Classical Heisenberg spins on the chain, with J₁, J₃ and J₅

The infinite chain has a site at every integer x, and R is the distance between two sites. Each site has a classical unit vector S in three dimensions, and H = Σ J Sᵢ·Sⱼ, counting each pair once, with couplings labelled by symmetry class.

class | R² | example | pairs per site
1 | 1 | 0 to 1 | 1
3 | 9 | 0 to 3 | 1
5 | 25 | −4 to 1 | 1

Bound the ground-state energy per site, E₀, for (J₁, J₃, J₅) = (3, 2, −3), (20, −13, 19), (−8, −2, 1) and (−5, 1, 1).

Decimal bounds are rounded outwards (lower ones down, upper ones up). The field that saturates the spins is rounded up, and gaps come from the printed bounds.

The Luttinger–Tisza method relaxes |S| = 1 on every site to ⟨|S|²⟩ = 1 on average. The energy is then a quadratic form in Fourier modes, so E₀ ≥ min λ(k), where λ is Λ = ½ Σ J e^(ik·r), summed over the separations r. Here k·r = ux.
Λ = J₁ cos u + J₃ cos 3u + J₅ cos 5u

Symmetric points of the zone give:
k₁ = 0°: J₁ + J₃ + J₅
k₂ = 180°: −J₁ − J₃ − J₅

For (3, 2, −3), in terms of each class's mean C = ⟨Sᵢ·Sⱼ⟩, the energy per site is E = 3C₁ + 2C₃ − 3C₅ ≥ −8. A squared sum of the spins a, b, c, … of a cluster is never negative, and averaging it over the cluster's symmetry images constrains these means. Brackets give the classes of its pairs. Elaborate squares can do better than simple ones, but are listed only where they match the best bound from λ.
On the straight row a at −1, b at 0, c at 1, d at 3, e at 4 [ab, bc, de in class 1; ac, cd in a further class 2, with R² = 4; bd, ce in 3; ad, be in a further class 4, with R² = 16; ae in 5], L₁ = ⟨|b + c + d + e − a|²⟩ = 5 + 2C₁ + 4C₃ − 2C₅ ≥ 0. So E + 13/2 = (1/2)L₁ + 2(1 + C₁) + 2(1 − C₅) ≥ 0.
In floating point, λ = 2, −2 at the symmetric points. Along k = q, with t = cos q, λ = −48t⁵ + 68t³ − 18t, which is least at t = −0.8660. The least found is −5.1962, at k = 150°. A grid of N steps along each reciprocal period misses at most B(2π/N)²/8, where B sums bounds on Λ's second derivatives in those phases. With B = 96, the grids N = 8, 64, 8192 (refined only where needed, in interval arithmetic) have the least λ = −2.8284, −5.1608, −5.19615, and so prove E₀ ≥ −10.3, −5.277, −5.1962.
Coplanar spins at azimuth k·r on the site at r, with k = 150°, all at polar angle 90° (as whenever none is given), have C = (−0.86603, 0, 0.86603) and E ≤ −5.1961. So −5.1962 ≤ E₀ ≤ −5.1961. Relative to the size of the upper bound, the gaps were 54% (bonds), 25% (squares) and 0.0019% (Luttinger–Tisza, all from the grid and rounding). The lower bound used only ⟨|S|²⟩ = 1, so it holds for every mode. The uniform mode has eigenvalue 2, so at magnetization M, E ≥ −5.1962 + 7.1962M², and a field h ≥ 14.40, which adds −hM, saturates the spins.

For (20, −13, 19), E = 20C₁ − 13C₃ + 19C₅ ≥ −52.
Here λ = 26, −26 at the symmetric points. Along k = q, with t = cos q, λ = 304t⁵ − 432t³ + 154t, which is least at t = −0.3778. The least found is −37.2257, at k = 112.2°. With B = 612, the grids N = 8, 64, 4096 have the least λ = −26, −37.2178, −37.2255, and so prove E₀ ≥ −73.2, −37.96, −37.2257.
Coplanar spins with k = 112.2° have C = (−0.377841, 0.917755, −0.933580) and E ≤ −37.2256. So −37.2257 ≤ E₀ ≤ −37.2256. The gaps were 40% (bonds) and 0.00027% (Luttinger–Tisza, all from the grid and rounding).

For (−8, −2, 1), E = −8C₁ − 2C₃ + C₅ ≥ −11.
On the sites of L₁, L₂ = ⟨|a + b − c − d + e|²⟩ = 5 − 2C₁ − 4C₃ + 2C₅ ≥ 0. So E + 19/2 = (1/2)L₂ + 7(1 − C₁) ≥ 0.
Here λ = −9, 9 at the symmetric points. The least found is −9, at k₁. With B = 51, the grids N = 8, 64, 8192 each have the least λ = −9, and so prove E₀ ≥ −13.0, −9.062, −9.0001.
Collinear spins with k = 0° have C = (1, 1, 1) and E = −9. So −9.0001 ≤ E₀ ≤ −9. The gaps were 22% (bonds), 5.6% (squares) and 0.0011% (Luttinger–Tisza, all from the grid and rounding).

For (−5, 1, 1), E = −5C₁ + C₃ + C₅ ≥ −7.
Here λ = −3, 3 at the symmetric points. Along k = q, with t = cos q, λ = 16t⁵ − 16t³ − 3t, which is least at t = 0.8106. The least found is −5.3542, at k = 35.8°. With B = 39, the grids N = 8, 64, 8192 have the least λ = −4.9497, −5.3332, −5.3542, and so prove E₀ ≥ −8.0, −5.381, −5.3543.
Coplanar spins with k = 35.8° have C = (0.811064, −0.299041, −0.999848) and E ≤ −5.3542. So −5.3543 ≤ E₀ ≤ −5.3542. The gaps were 31% (bonds) and 0.0019% (Luttinger–Tisza, all from the grid and rounding).